Casimir bounds for V₁₁ as a pair of 5-rings joined through a linking site

All 11 sites are V⁴⁺ (s = 1/2). H = Σ J Sᵢ·Sⱼ over 12 bonds (model values, cm⁻¹):
J = 200 on 1–2, 1–5, 2–3, 3–4, 4–5, 6–7, 6–10, 7–8, 8–9, 9–10
J = 60 on 1–11, 6–11
Bound E₀, the lowest of its 2048 energies, by splitting H into solvable pieces.

Bounds are rounded outwards (lower ones down, upper ones up). Gaps, the slack and its shares come from the printed numbers.

If H is a sum of pieces, E₀ is at least the sum of their lowest eigenvalues. S(A) sums the spins on the sites A, so S(A)² = Σ s(s+1) + 2Σ Sᵢ·Sⱼ. Two such spins of sizes a and b, coupled to c (written a ⊗ b → c), have S(A)·S(B) = [c(c+1) − a(a+1) − b(b+1)]/2. Images are under the 8 symmetries generated by (7 10)(8 9), (2 5)(3 4) and (1 6)(2 7)(3 8)(4 9)(5 10).

Minimizing each bond, E₀ ≥ −10×200×(1/2)×(1/2 + 1) − 2×60×(1/2)×(1/2 + 1) = −1590. That would need S₁·S(2,5,11) = −3×0.75 = −2.25, below its minimum −1.25.

A star is a site with some of its neighbours. A linear program shares the couplings among stars:
  60 S₁·S(2,5,11) ≥ −60×(1/2)×(3/2 + 1) = −75; likewise S₆·S(7,10,11)
  40 S₁·S(2,5) ≥ −40×(1/2)×(1 + 1) = −40; likewise S₆·S(7,10)
  100 S₂·S(1,3) ≥ −100×(1/2)×(1 + 1) = −100; likewise S₅·S(1,4), S₇·S(6,8) and S₁₀·S(6,9)
  100 S₃·S(2,4) ≥ −100×(1/2)×(1 + 1) = −100; likewise S₄·S(3,5), S₈·S(7,9) and S₉·S(8,10)
Pairs in several pieces get their full J: 100 + 60 + 40 = 200 on 1–2; 2×100 = 200 on 2–3, 3–4 (and pairs equivalent by symmetry). So E₀ ≥ −2×75 − 2×40 − 4×100 − 4×100 = −1030.

Any state's mean energy bounds E₀ from above. A collinear state with 2, 4, 7, 9, 11 down frustrates 1–5, 6–10 and gives −8×50 − 2×15 + 2×50 = −330. In a coupled state Sᵢ acts as gᵢS(A) (projection theorem), with g = 1 at first. Joining A to B adds the energy K times the product S(A)·S(B), where K = Σ J gᵢgⱼ over the bonds between them:
  Align S(1,3) to 1: g = 1/2.
  Align S(6,9) to 1: g = 1/2.
  S₄ with S₅, 1/2 ⊗ 1/2 → 0: product (0 − 0.75 − 0.75)/2 = −0.75, K = 200, energy −150.
  S₇ with S₈, 1/2 ⊗ 1/2 → 0: product (0 − 0.75 − 0.75)/2 = −0.75, K = 200, energy −150.
  S(6,9) with S₁₀, 1 ⊗ 1/2 → 1/2: product (0.75 − 2 − 0.75)/2 = −1, K = 2×200×(1/2) = 200, energy −200; g scales by (2 − 1)/0.75 = 4/3 and −1/3.
  S(1,3) with S₂, 1 ⊗ 1/2 → 1/2: product (0.75 − 2 − 0.75)/2 = −1, K = 2×200×(1/2) = 200, energy −200; g scales by (2 − 1)/0.75 = 4/3 and −1/3.
  S(1,2,3) with S(6,9,10), 1/2 ⊗ 1/2 → 1: product (2 − 0.75 − 0.75)/2 = 0.25, K = 0, energy 0; g scales by 1/2 and 1/2.
  S(1,2,3,6,9,10) with S₁₁, 1 ⊗ 1/2 → 1/2: product (0.75 − 2 − 0.75)/2 = −1, K = 2×60×(1/3) = 40, energy −40.
So E₀ ≤ −2×150 − 2×200 − 40 = −740, with S = 1/2 carried by S(1,2,3,6,9,10,11).

method | certified E₀ | relative gap to −794.32
12 bonds | ≥ −1590.00 | 100%
+ 17 stars | ≥ −1030.00 | 30%
+ mixtures of S(A)², S(B)², S(A)·S(B) on pairs, ≤ 6 connected sites, stars or bicliques (0.1 s) | ≥ −1016.22 | 28%
SDP, ⟨O†O⟩ ≥ 0 for O linear in the spins (15 moments, <0.1 s) | ≥ −1303.53 | 64%
SDP, O quadratic (188 moments, 0.4 s) | ≥ −817.26 | 2.9%
collinear | ≤ −330.00 | 58%
coupled | ≤ −740.00 | 6.8%
diagonalization (blocks ≤ 165, <0.1 s) | −794.33 to −794.32 | 0

Uncertified ⟨Sᵢ·Sⱼ⟩, averaged over images, in the ground state (coupled state in brackets): −0.242 (−0.250) on 1–2, −0.414 (−0.333) on 1–11, −0.651 (−0.625) on 2–3, −0.077 (0.000) on 3–4. The last split's slack, −794.32 + 1030 = 235.68, divides among its pieces by how far their means in that state (from unrounded correlations) exceed their minima:
piece | mean | minimum | share with images
100 S₃·S(2,4) | −72.7 | −100 | 46%
100 S₂·S(1,3) | −89.2 | −100 | 18%
60 S₁·S(2,5,11) | −54 | −75 | 18%
40 S₁·S(2,5) | −19.4 | −40 | 17%
Rounding makes the shares total 99%.

Diagonalization finds S = 1/2 for the ground state. It puts other total spins, led by 3/2, above −763.21, so at least 31.11 cm⁻¹ higher.